Lowest level of a polyomino of 15 squares with free and attractive walls

· A B · ·
· C D E F
G H I J K
L M N O ·

In the union of these 15 unit squares, a particle has the energy ∫|∇ψ|² + ∮αψ², so that ∂ψ/∂n + αψ = 0 on the boundary. Here α = −1.5 along the top of EF; and α = 0 (free, or Neumann) on every other wall. Bound the lowest eigenvalue λ, in the continuum. Then bound the probabilities of some well-occupied squares.

Bounds, including those on probabilities, are rounded outwards (lower ones down, upper ones up). Gaps and the probabilities' ranges come from the printed bounds.

A constant ψ gives λ ≤ (−1.5×2)/15 = −1/5. Along a straight run of squares, the energy per unit probability is at least the lowest level of an interval with the same length and end coefficients.

direction | runs | length | α at the ends | level ≥
along x | AB | 2 | 0, 0 | 0
along x | CDEF, LMNO | 4 | 0, 0 | 0
along x | GHIJK | 5 | 0, 0 | 0
along y | ACHM, BDIN | 4 | 0, 0 | 0
along y | EJO | 3 | −1.5, 0 | −2.252
along y | FK | 2 | −1.5, 0 | −2.272
along y | GL | 2 | 0, 0 | 0

No square's two runs are cheaper than F's, so slicing gives λ ≥ −2.272.

From above, try a piecewise bilinear ψ with these corner values:

 ·  0  1  1  ·  ·
 ·  0  1  4 16 20
 0  0  1  2  3  4
 0  0  0  1  1  2
 0  0  0  0  0  ·

Summed over A to O, ∫|∇ψ|² = (6 + 36 + 6 + 34 + 712 + 1308 + 0 + 4 + 12 + 16 + 30 + 0 + 0 + 4 + 6)/6 = 1087/3 and ∫ψ² = (12 + 126 + 12 + 160 + 1732 + 4812 + 0 + 4 + 42 + 118 + 240 + 0 + 0 + 4 + 12)/36 = 3637/18. The integral of ψ² is 1312/3 where α = −1.5. So λ ≤ −5286/3637 ≤ −1.453.

Hersch's method gives each shared edge its own number p, and adds p∫ψ² over that edge to the energy on one side and −p∫ψ² on the other, which changes nothing in total. Each square then separates into intervals with these Robin coefficients at their ends (α at walls), and λ is at least the lowest square's level. The table gives each interval's two coefficients and its ground state, with rounded constants and coordinates measured within the square, and adds up the exact levels, each rounded down.

square | x ends: ground state | y ends: ground state | level ≥
A | (0, −1.19): cosh(1.36x) | (−0.01, 0): cosh(0.100(1−y)) | −1.846 − 0.011 = −1.857
B | (1.19, 0): cos(0.915(1−x)) | (−1.52, 0): cosh(1.64(1−y)) | 0.837 − 2.687 = −1.850
C | (0, −1.3): cosh(1.45x) | (0.25, 0.01): cos(0.491y − 0.47) | −2.106 + 0.241 = −1.865
D | (1.3, −2.01): cosh(2.03x + 0.76) | (1.29, 1.52): cos(1.50y − 0.71) | −4.102 + 2.254 = −1.848
E | (2.01, −0.45): sin(0.653x + 0.31) | (1.27, −1.5): cosh(1.51y + 1.2) | 0.426 − 2.289 = −1.863
F | (0.45, 0): cos(0.624(1−x)) | (1.4, −1.5): cosh(1.51y + 1.7) | 0.389 − 2.267 = −1.878
G | (0, −1.32): cosh(1.47x) | (0.33, 0): cos(0.545(1−y)) | −2.155 + 0.296 = −1.859
H | (1.32, −1.48): cosh(1.49x + 1.4) | (0.94, −0.25): sin(0.607y + 0.57) | −2.218 + 0.368 = −1.850
I | (1.48, −0.67): sinh(0.379x + 0.26) | (1.06, −1.29): cosh(1.31y + 1.1) | −0.144 − 1.717 = −1.861
J | (0.67, −0.58): sinh(0.539x + 1.1) | (1.41, −1.27): sinh(1.26y + 1.4) | −0.291 − 1.584 = −1.875
K | (0.58, 0): cos(0.695(1−x)) | (0, −1.4): cosh(1.54y) | 0.483 − 2.360 = −1.877
L | (0, −1.03): cosh(1.22x) | (0, −0.33): cosh(0.608y) | −1.500 − 0.370 = −1.870
M | (1.03, −0.8): sinh(0.744x + 0.91) | (0, −0.94): cosh(1.15y) | −0.554 − 1.322 = −1.876
N | (0.8, −0.62): sinh(0.546x + 0.83) | (0, −1.06): cosh(1.25y) | −0.299 − 1.562 = −1.861
O | (0.62, 0): cos(0.715(1−x)) | (0, −1.41): cosh(1.54y) | 0.510 − 2.386 = −1.876

Hence λ ≥ −1.878, set by F. Subdividing tightens this. Each row below uses the optimal p on its grid for the lower bound, and Rayleigh–Ritz with piecewise biquadratic functions for the upper one. Graded parts grow as 1:3:5:… from both ends.

parts per side | numbers p | functions | lower | upper | gap/(−upper) | time
1 | 21 | 79 | −1.872 | −1.812 | 3.3% | 9 ms
2 equal | 102 | 277 | −1.856 | −1.832 | 1.3% | 20 ms
4 graded | 444 | 1033 | −1.8434 | −1.8371 | 0.34% | 50 ms
8 graded | 1848 | 3985 | −1.8398 | −1.8381 | 0.092% | 0.2 s
16 graded | 7536 | 15649 | −1.83869 | −1.83827 | 0.023% | 0.6 s

Add a potential ±v where the ground state has probability P. As a trial state it gives λ(±v) ≤ λ ± vP, so with λ ≤ −1.83827, Hersch's lower bounds on λ(+v) and λ(−v) confine P.

place | v | λ(+v) ≥ | λ(−v) ≥ | proved range of P | best trial state
F | 0.1 | −1.77255 | −1.90650 | 65.7% to 68.3% | 67.0%
E | 0.1 | −1.81460 | −1.86405 | 23.6% to 25.8% | 24.7%
K | 0.2 | −1.83077 | −1.84775 | 3.7% to 4.8% | 4.2%